The Hartree–Fock weight in phthalazine, from energy moments

Phthalazine, C₈H₆N₂, has the SMILES c1ccc2cnncc2c1, whose order numbers its heavy atoms. It is held planar, with these (y, z) in Å and their images under y → −y: C1 (−0.71, 2.02), C3 (1.41, 0.83), C4 (0.71, −0.40), C5 (1.33, −1.68), N6 (0.68, −2.82). Hydrogens lie on the outer bisectors, with C–H = 1.09 Å. Ĥ is the Coulomb Hamiltonian of 8 of its 10 valence π electrons (60 electrons in all are frozen) in 8 orbitals: π₂² π₃² π₄² π₅² of Hartree–Fock (RHF) in 6-31G, and the lowest 4 of the 5 virtual π combinations closest to the STO-3G space. Its rounded integrals define a finite-basis problem, not the continuum one. Energies are in mEh, with totals counted from E(RHF) = −415.124 Eh. The Fock levels are π₂ −507 (16% each on C1 and C2), π₃ −427 (20% each on C5 and C8), π₄ −368 (21% each on C4 and C9), π₅ −334 (22% each on C10 and C3), π₆ 132 (19% each on C5 and C8), π₇ 155 (20% each on C4 and C9), π₈ 259 (17% each on C10 and C3) and π₉ 322 (19% each on C1 and C2). Percentages are uncertified weights of orbitals on atoms and, below, of vectors in excitations i → a of the RHF determinant (only the largest are listed).

ψ is the lowest of 900 ¹A₁ states (in C₂v), with energy E₀. Bound w = |⟨Φ|ψ⟩|², for the RHF determinant Φ, from its Lanczos coefficients a_k (diagonal) and b_k, which encode its energy moments, and a sharp floor under the second level. Bounds are rounded outwards. Widths are taken from the printed bounds; other table entries, intermediate steps and diagnostics use unrounded values.

As exceptions, (V/D)², the share of the variance and the share of the slack come from the printed numbers.

The second ¹A₁ level (42% π₅ → π₇), rounded down, is β = 166. A verified Cholesky factorization of Ĥ − β plus a rank-one term proves that only ψ lies below it (this step needs the whole matrix, and is not timed below). So w is Φ's whole weight below 166. These are the heaviest excitations in ψ, each with the norm V and mean energy D of its part of ĤΦ, and the first-order weight (V/D)² (all uncertified):
excitation | coupling V | energy D | (V/D)² | weight in ψ
π₄ π₅ → π₆ π₇ | 80 | 691 | 0.013 | 0.016
π₃ π₅ → π₆ π₈ | 76 | 888 | 0.0073 | 0.013
π₅² → π₆² | 52 | 550 | 0.0089 | 0.012
π₄² → π₇² | 60 | 650 | 0.0085 | 0.0092
π₂ π₅ → π₆ π₉ | 64 | 999 | 0.0041 | 0.0079

Their V² make up 37% of the variance, b₁² = 248.58². With a₁ = 0, Cantelli's inequality gives w ≥ 166²/(166² + 248.58²) ≈ 0.308. Next, a₂ = 828.49, so the Ritz values are 414.245 ∓ √(414.245² + 248.58²) = −68.86 and 897.35. As E₀ is below the first, averaging (Ĥ − 897.35)² in Φ gives w ≤ (248.58² + 897.35²)/966.21² ≈ 0.929 (Gauss). For the other side, the pivots of the Lanczos matrix minus β start from d₁ = −166, with d₂ = 828.49 − 166 + 248.58²/166 = 1034.7. Closing the chain with a* = β + b₂²/d₂ = 166 + 401.07²/1034.7 = 321.5 makes β an eigenvalue, with the levels −109.4, 166 and 1093.4 (Gauss–Radau) and the lowest eigenvector (1, −0.4403, 0.4098). No spectrum with these moments has less weight below β (Chebyshev–Markov–Stieltjes), so w ≥ 1/(1 + 0.4403² + 0.4098²) ≈ 0.734.

Repeating this for 9 steps (4 ms to find a_k and b_k), the lowest levels also enclose E₀ (Lehmann, Ritz). The last column uses the uncertified w = 0.8898:
k | a_k | b_k | d_k | a* | E₀ ≥ | E₀ ≤ | w ≥ | w ≤ | width/(1 − w)
1 | 0 | 249 | −166 | −206 | −372.3 | 0 | 0.308 | 1 | 6.3
2 | 828 | 401 | 1035 | 321 | −109.5 | −68.8 | 0.734 | 0.929 | 1.8
3 | 1336 | 623 | 1014 | 549 | −86.3 | −77.9 | 0.848 | 0.904 | 0.51
4 | 1549 | 741 | 1001 | 714 | −82.3 | −80.0 | 0.876 | 0.895 | 0.17
5 | 1865 | 780 | 1151 | 695 | −81.20 | −80.60 | 0.8856 | 0.8916 | 0.054
6 | 1932 | 863 | 1238 | 767 | −80.92 | −80.74 | 0.8886 | 0.8905 | 0.017
7 | 1852 | 875 | 1084 | 872 | −80.842 | −80.790 | 0.88941 | 0.89009 | 0.0062
8 | 2043 | 905 | 1171 | 865 | −80.821 | −80.804 | 0.88969 | 0.88994 | 0.0023
9 | 2087 | 935 | 1223 | 882 | −80.8136 | −80.8083 | 0.889796 | 0.889881 | 0.00077

At k = 3, 75% of the slack is in the lower bound, whose spectrum puts 0.081 at 166. The true second level has 0.00012, and the heaviest excited levels have 0.0093 at 344 (28% π₅² → π₆²), 0.017 at 446 (28% π₄ π₅ → π₆ π₇) and 0.010 at 675 (13% π₃ π₅ → π₆ π₈), uncertified. Lowering β to 43 or −31 would leave w ≥ 0.741 or 0.385. Knowing E₀ = −80.81 would give Eckart's w ≥ 166/246.81 ≈ 0.672, and Gordon's w ≤ 1/(1 + (80.81/248.58)²) ≈ 0.905, and then [0.862, 0.894] at k = 2, [0.8839, 0.8907] at k = 3 and [0.8882, 0.8901] at k = 4.